BC¹⁰⁺ at a bond length of 4, lowest π state: bounding the mean inverse distance from the nucleus of charge 6 from both sides by a moment bootstrap

An electron moves around two fixed nuclei on the z axis: A, of charge 6, at z = −2, and B, of charge 5, at z = 2. Its distances are a from A and b from B. E is the lowest level with angular momentum 1 about the z axis. In atomic units, without the constant Coulomb energy between A and B,
  H = −∇²/2 + V, with V = −6/a − 5/b.
Take it as known from a trial state that E ≤ −5.74272. The trial state's other means are not bounds, however. The task is to bound the mean inverse distance from the nucleus of charge 6 in the exact state, without a basis set.

Use the prolate spheroidal coordinates λ = (a + b)/4 and μ = (a − b)/4, and let p = λ² − μ², so that λ ≥ 1, −1 ≤ μ ≤ 1 and V = μ/(2p) − 11λ/(2p). The lowest state is unique and has no nodes beyond those that its symmetry forces, so it is χ times a function of λ and μ, where χ = x + iy. As ∇²χ = 0, ∇²(χf) = χΔf, where Δf = ∇²f + 2∇χ·∇f/χ. Then
  |∇λ|² = (λ² − 1)/(4p), |∇μ|² = (1 − μ²)/(4p), ∇λ·∇μ = 0, Δλ = λ/p, Δμ = −μ/p.
The quantity to bound is the mean of O = λ/(2p) − μ/(2p). In the trial state, which comes from a large variational calculation, this mean is about 1.500 (computed).

Let ψ be the lowest state, ⟨X⟩ the mean of X with weight |ψ|², and g = ∇ ln(ψ/χ). For any function f, ⟨f(H − E)⟩ = 0, which after integrating by parts reads
  ⟨f|g|²/2 + f(V − E) − Δf/4⟩ = 0.
For any vector field Y, integrating by parts gives
  ⟨Y·g + div Y/2⟩ = 0,
where div includes the weight |χ|², so that div(h∇v) = ∇h·∇v + hΔv. Here Y and ∇f must stay bounded near the charges, have no jumps, and grow at most like a power, so that no boundary term is left. The bootstrap keeps a few of these identities, forgets that they come from a wave function, and allows any probability distribution of the configuration and of g that satisfies them. The bound is the most extreme mean of any allowed distribution. An identity that this distribution already satisfies can't improve it alone. One that it violates may not either, if other distributions tie with it. To prove a bound, add the identities with multipliers, so that f and Y become sums. Completing the square in g gives
  ⟨f(V − E) − Δf/4 + div Y/2 − |Y|²/(2f)⟩ ≤ 0, provided that f ≥ 0.
As f ≥ 0, this stays true with E raised to −5.74272. Call the function in these brackets U. Then if O + U ≥ C everywhere, ⟨O⟩ ≥ C, and if O − U ≤ C everywhere, ⟨O⟩ ≤ C. “Proved” means that this was verified rigorously for all configurations by Bernstein subdivision. Proved bounds are rounded outwards. Limits are for ε → 0⁺, and a vanishing probability can still add to a mean that is large there. The distributions are rounded, so they meet even the kept identities only to within about 3% of their terms.

Each round scans a list of 27 simple identities for single additions, taking each f with its matching Y. It also looks for groups, by adding all the identities up to some degree and, if they gain, dropping the least useful in turn. It sets aside additions that gain too little, are numerically doubtful, or would bring more than 6 new identities or 14 in all. Of the rest it keeps the one with the largest estimate of ln(old gap/new gap)/(n + 1), even if another has a better bound. Here n is the number of identities added, and the gap is to the trial state's mean of O. Any other additions shown are picked afterwards, and only if their bounds are worse and don't nearly tie. The tests on the distributions also come afterwards, and play no part in the choice.

First the lower bound. Start with (1) and (2):
  (1) f = 1: ⟨|g|²⟩/2 + ⟨μ/p⟩/2 − 11⟨λ/p⟩/2 − E = 0.
  (2) Y = ∇λ: ⟨∇λ·g⟩ + ⟨λ/p⟩/2 = 0.
These alone give nothing beyond the range of O itself (computed).

Round 1. Some of the candidate identities:
  (3) f = λ: ⟨λ|g|²⟩/2 − ⟨λ/p⟩/4 − 11⟨λ²/p⟩/2 + ⟨λμ/p⟩/2 − E⟨λ⟩ = 0.
  (4) Y = λ∇λ: ⟨λ∇λ·g⟩ + 5⟨λ²/p⟩/8 − ⟨1/p⟩/8 = 0.
  (5) Y = ∇μ: ⟨∇μ·g⟩ − ⟨μ/p⟩/2 = 0.
  (6) Y = μ²∇μ: ⟨μ²∇μ·g⟩ + ⟨μ/p⟩/4 − 3⟨μ³/p⟩/4 = 0.
  (7) Y = μ∇μ: ⟨μ∇μ·g⟩ + ⟨1/p⟩/8 − 5⟨μ²/p⟩/8 = 0.
Adding identities to those kept so far would give (computed):
  (3) and (4): ⟨O⟩ ≥ 0.20
  (5): ⟨O⟩ ≥ 0.44
  (6): ⟨O⟩ ≥ 0.32
  (7): ⟨O⟩ ≥ 1.09
Keep (7). With f = 1 and Y = 5.4∇λ − 5.4μ∇μ, ⟨O⟩ ≥ 1.08 is proved.
The allowed distribution with the smallest ⟨O⟩ is about this one (computed), which no wave function has:
  probability 0.78 at λ = 1.2, μ = −0.82 (0.76 from A), with g = −5.4∇λ − 4.43∇μ
  probability 0.22 at λ = 1.202, μ = 0.82 (0.76 from B), with g = −5.4∇λ + 4.43∇μ

Round 2. Some of the candidate identities, tested on this distribution with E = −5.74272:
  (8) f = μ: ⟨μ|g|²⟩/2 + ⟨μ/p⟩/4 − 11⟨λμ/p⟩/2 + ⟨μ²/p⟩/2 − E⟨μ⟩ = 0.
    Here the left side is −1.44 − 0.15 + 3.96 + 0.44 − 2.64 ≈ 0.17.
  (9) Y = μ∇λ: ⟨μ∇λ·g⟩ + ⟨λμ/p⟩/2 = 0.
    Here the left side is 0.355 − 0.360 ≈ −0.005.
  (5) as above.
    Here the left side is −0.265 + 0.300 ≈ 0.035.
  (10) Y = μ³∇μ: ⟨μ³∇μ·g⟩ + 3⟨μ²/p⟩/8 − 7⟨μ⁴/p⟩/8 = 0.
    Here the left side is 0.260 + 0.328 − 0.515 ≈ 0.073.
  (3) as above.
    Here the left side is 3.8 − 0.4 − 10.3 − 0.4 + 6.9 ≈ −0.4.
  (4) as above.
    Here the left side is −0.93 + 1.17 − 0.16 ≈ 0.08.
Adding identities to those kept so far would give (computed):
  (8) and (9): no gain (meaning under about 1% of what is left to gain)
  (5): no gain
  (10): ⟨O⟩ ≥ 1.25
  (3) and (4): ⟨O⟩ ≥ 1.10
Keep (10). With f = 1.039 and Y = 5.55∇λ + (3μ³ − 8μ)∇μ, ⟨O⟩ ≥ 1.24 is proved.
The allowed distribution with the smallest ⟨O⟩ is about this one (computed), which no wave function has:
  probability 0.866 at λ = 1.205, μ = −0.75 (0.91 from A), with g = −5.34∇λ − 4.56∇μ
  probability 0.13 at λ = 1.21, μ = −1 (on the axis, 0.42 from A), with g = −5.34∇λ − 4.81∇μ
  probability 0.004 at λ = 1.206, μ = 0.75 (0.91 from B), with g = −5.34∇λ + 4.56∇μ

Round 3. Some of the candidate identities, tested on this distribution with E = −5.74272:
  (5) as above.
    Here the left side is −0.483 + 0.503 ≈ 0.020.
  (8) as above.
    Here the left side is −2.46 − 0.25 + 6.68 + 0.42 − 4.46 ≈ −0.07.
  (9) as above.
    Here the left side is 0.612 − 0.607 ≈ 0.005.
  (6) as above.
    Here the left side is −0.272 − 0.252 + 0.517 ≈ −0.007.
  (11) f = λ²: ⟨λ²|g|²⟩/2 + ⟨1/p⟩/8 − 5⟨λ²/p⟩/8 − 11⟨λ³/p⟩/2 + ⟨λ²μ/p⟩/2 − E⟨λ²⟩ = 0.
    Here the left side is 4.6 + 0.2 − 1.1 − 12.1 − 0.7 + 8.3 ≈ −0.8.
  (12) Y = λ²∇λ: ⟨λ²∇λ·g⟩ + 3⟨λ³/p⟩/4 − ⟨λ/p⟩/4 = 0.
    Here the left side is −1.11 + 1.66 − 0.38 ≈ 0.17.
  (13) f = μ²: ⟨μ²|g|²⟩/2 − ⟨1/p⟩/8 + 5⟨μ²/p⟩/8 − 11⟨λμ²/p⟩/2 + ⟨μ³/p⟩/2 − E⟨μ²⟩ = 0.
    Here the left side is 1.98 − 0.16 + 0.52 − 5.51 − 0.34 + 3.56 ≈ 0.05.
  (14) Y = μ²∇λ: ⟨μ²∇λ·g⟩ + ⟨λμ²/p⟩/2 = 0.
    Here the left side is −0.506 + 0.501 ≈ −0.005.
  (15) Y = λ²∇μ: ⟨λ²∇μ·g⟩ − ⟨λ²μ/p⟩/2 = 0.
    Here the left side is −0.702 + 0.733 ≈ 0.031.
Adding identities to those kept so far would give (computed):
  (5): no gain
  (13) and (14): no gain
  (6), (8), (9), (11), (12) and (15): ⟨O⟩ ≥ 1.474
Keep (6), (8), (9), (11), (12) and (15). Leaving one of them out would give, for example (computed):
  (6), (8), (9), (11) and (12) alone: ⟨O⟩ ≥ 1.254
  (6), (8), (9), (11) and (15) alone: ⟨O⟩ ≥ 1.257
With f = 1.1333 + 1.97μ + 0.837λ² and Y = (5.933 + 11.5μ + 5.56λ²)∇λ + (−6.92μ + 5.2λ² − 19μ² − 6.75μ³)∇μ, ⟨O⟩ ≥ 1.473 is proved.
The allowed distribution with the smallest ⟨O⟩ is about this one (computed), which no wave function has:
  probability 0.572 at λ = 1.189, μ = −0.71 (0.96 from A), with g = −6.13∇λ − 5.56∇μ
  probability 0.23 at λ = 1.278, μ = −0.93 (0.70 from A), with g = −6.46∇λ − 5.87∇μ
  probability 0.069 at λ = 1, μ = −0.91 (between A and B, 0.18 from A), with g = −5.79∇λ − 4.79∇μ
  probability 0.06 at λ = 1.36, μ = −0.961 (0.80 from A), with g = −6.55∇λ − 5.98∇μ
  probability 0.054 at λ = 1.235, μ = −0.92 (0.63 from A), with g = −6.42∇λ − 5.81∇μ
  probability 0.008 at λ = 1, μ = 0.79 (between A and B, 0.42 from B), with g = −5.84∇λ + 4.38∇μ
  probability 0.007 at λ = 2.3, μ = 1 (on the axis, 2.6 from B), with g = −6.22∇λ + 0.69∇μ

Round 4. Some of the candidate identities, tested on this distribution with E = −5.74272:
  (5) as above.
    Here the left side is −0.592 + 0.604 ≈ 0.012.
  (3) as above.
    Here the left side is 5.4 − 0.4 − 11.3 − 0.7 + 7.0 ≈ 0.0.
  (4) as above.
    Here the left side is −1.10 + 1.28 − 0.19 ≈ −0.01.
  (16) Y = λ∇μ: ⟨λ∇μ·g⟩ − ⟨λμ/p⟩/2 = 0.
    Here the left side is −0.697 + 0.703 ≈ 0.006.
Adding identities to those kept so far would give (computed):
  (5): ⟨O⟩ ≥ 1.4797
  (4): no gain
  (3), (4) and (5): ⟨O⟩ ≥ 1.4853
  (16): ⟨O⟩ ≥ 1.4752
Keep (3), (4) and (5). Leaving one of them out would give, for example (computed):
  (3) and (5) alone: ⟨O⟩ ≥ 1.4798
  (4) and (5) alone: ⟨O⟩ ≥ 1.4805
  (3) and (4) alone: ⟨O⟩ ≥ 1.4775
With f = 1.4537 + 0.38λ + 2.101μ + 0.561λ² and Y = (7.753 + 2.4λ + 12.27μ + 3.8λ²)∇λ + (3.5 − 6.05μ + 4.5λ² − 19.7μ² − 7.37μ³)∇μ, ⟨O⟩ ≥ 1.4845 is proved.

Now the upper bound. Start with (1) and (2).
With f = 0.166 and Y = 4∇λ, ⟨O⟩ ≤ 11.1 is proved.

Round 1. Adding identities to those kept so far would give (computed):
  (5): ⟨O⟩ ≤ 4.9
  (7): ⟨O⟩ ≤ 2.0
  (8) and (9): ⟨O⟩ ≤ 10.7
  (9): no gain
Keep (7). With f = 0.63 and Y = 5∇λ − 5μ∇μ, ⟨O⟩ ≤ 2 is proved.
The allowed distribution with the largest ⟨O⟩ is about this one (computed), which no wave function has:
  probability 1 at λ = 1.132, μ = −0.88 (0.50 from A), with g = −7.94∇λ − 6.98∇μ

Round 2. Some of the candidate identities, tested on this distribution with E = −5.74272:
  (9) as above.
    Here the left side is 0.970 − 0.982 ≈ −0.012.
  (5) as above.
    Here the left side is −0.776 + 0.868 ≈ 0.092.
  (8) as above.
    Here the left side is −6.2 − 0.4 + 10.8 + 0.8 − 5.1 ≈ −0.1.
  (3) as above.
    Here the left side is 8.0 − 0.6 − 13.9 − 1.0 + 6.5 ≈ −1.0.
  (4) as above.
    Here the left side is −1.25 + 1.58 − 0.25 ≈ 0.08.
Adding identities to those kept so far would give (computed):
  (9): no gain
  (3) and (4): no gain
  (5), (8) and (9): ⟨O⟩ ≤ 1.58
Keep (5), (8) and (9). Leaving one of them out would give, for example (computed):
  (5) and (8) alone: ⟨O⟩ ≤ 1.87
  (5) and (9) alone: ⟨O⟩ ≤ 1.87
With f = 1.34 − 1.27μ and Y = (9.04 − 8μ)∇λ + (7.2 − 8.64μ)∇μ, ⟨O⟩ ≤ 1.583 is proved.
The allowed distribution with the largest ⟨O⟩ is about this one (computed), which no wave function has:
  probability 0.83 at λ = 1.165, μ = −0.86 (0.61 from A), with g = −6.55∇λ − 6.02∇μ
  probability 0.13 at λ = 1.166, μ = −0.84 (0.65 from A), with g = −6.55∇λ − 6.01∇μ
  probability 0.037 at λ = 1, μ = 0.2 (between A and B, 1.6 from B), with g = −6.85∇λ − 5.04∇μ
  probability 0.003 at λ = 4, μ = 1 (on the axis, 6.0 from B), with g = −14.9∇λ + 20.6∇μ

Round 3. Some of the candidate identities, tested on this distribution with E = −5.74272:
  (17) f = λμ: ⟨λμ|g|²⟩/2 + ⟨λμ²/p⟩/2 − 11⟨λ²μ/p⟩/2 − E⟨λμ⟩ = 0.
    Here the left side is −4.45 + 0.66 + 9.82 − 5.40 ≈ 0.63.
  (18) Y = λμ∇λ: ⟨λμ∇λ·g⟩ + 5⟨λ²μ/p⟩/8 − ⟨μ/p⟩/8 = 0.
    Here the left side is 0.86 − 1.12 + 0.16 ≈ −0.10.
  (19) f = λμ²: ⟨λμ²|g|²⟩/2 − ⟨λ/p⟩/8 + 3⟨λμ²/p⟩/8 − 11⟨λ²μ²/p⟩/2 + ⟨λμ³/p⟩/2 − E⟨λμ²⟩ = 0.
    Here the left side is 4.45 − 0.23 + 0.50 − 8.49 − 0.57 + 4.80 ≈ 0.46.
  (20) Y = λμ²∇λ: ⟨λμ²∇λ·g⟩ + 5⟨λ²μ²/p⟩/8 − ⟨μ²/p⟩/8 = 0.
    Here the left side is −0.818 + 0.965 − 0.142 ≈ 0.005.
  (3) as above.
    Here the left side is 6.1 − 0.5 − 11.7 − 0.8 + 6.7 ≈ −0.2.
  (11) as above.
    Here the left side is 8.0 + 0.2 − 1.3 − 13.7 − 0.9 + 8.0 ≈ 0.3.
  (13) as above.
    Here the left side is 3.62 − 0.20 + 0.71 − 7.28 − 0.49 + 4.08 ≈ 0.44.
  (14) as above.
    Here the left side is −0.675 + 0.662 ≈ −0.013.
  (16) as above.
    Here the left side is −0.763 + 0.766 ≈ 0.003.
Adding identities to those kept so far would give (computed):
  (17) and (18): no gain
  (19) and (20): ⟨O⟩ ≤ 1.581
  (3), (11) and (18): ⟨O⟩ ≤ 1.527
  (13) and (14): ⟨O⟩ ≤ 1.580
  (16): ⟨O⟩ ≤ 1.580
Keep (3), (11) and (18). Leaving one of them out would give, for example (computed):
  (3) and (11) alone: ⟨O⟩ ≤ 1.551
  (3) and (18) alone: no gain
With f = 2.272 − 0.23λ − 2.1μ + 0.08λ² and Y = (13.74 − 12μ − λμ)∇λ + (10.57 − 14.27μ)∇μ, ⟨O⟩ ≤ 1.529 is proved.
The allowed distribution with the largest ⟨O⟩ is about this one (computed), which no wave function has:
  probability 0.875 at λ = 1.181, μ = −0.78 (0.80 from A), with g = −6.41∇λ − 5.79∇μ
  probability 0.08 at λ = 1.64, μ = −1 (on the axis, 1.3 from A), with g = −6.5∇λ − 5.9∇μ
  probability 0.038 at λ = 1.05, μ = −1 (on the axis, 0.10 from A), with g = −6.35∇λ − 5.89∇μ
  probability 0.007 at λ = 1, μ = 0.7 (between A and B, 0.60 from B), with g = −7.12∇λ − 0.89∇μ

Round 4. Some of the candidate identities, tested on this distribution with E = −5.74272:
  (16) as above.
    Here the left side is −0.746 + 0.741 ≈ −0.005.
  (13) as above.
    Here the left side is 3.10 − 0.19 + 0.69 − 7.00 − 0.47 + 3.75 ≈ −0.12.
  (4) as above.
    Here the left side is −1.11 + 1.31 − 0.19 ≈ 0.01.
  (15) as above.
    Here the left side is −0.881 + 0.869 ≈ −0.012.
Adding identities to those kept so far would give (computed):
  (4): ⟨O⟩ ≤ 1.5221
  (13), (15) and (16): ⟨O⟩ ≤ 1.5160
  (16): ⟨O⟩ ≤ 1.5229
Keep (13), (15) and (16). Leaving one of them out would give, for example (computed):
  (13) and (16) alone: ⟨O⟩ ≤ 1.5185
  (15) and (16) alone: ⟨O⟩ ≤ 1.5173
With f = 2.5617 − 0.33λ − 2.27μ + 0.1λ² + 0.009μ² and Y = (15.127 − 13μ − 0.9λμ)∇λ + (13.3 − 2.5λ − 15.5μ + 0.8λ²)∇μ, ⟨O⟩ ≤ 1.5167 is proved.

Together, 1.4845 ≤ ⟨O⟩ ≤ 1.5167.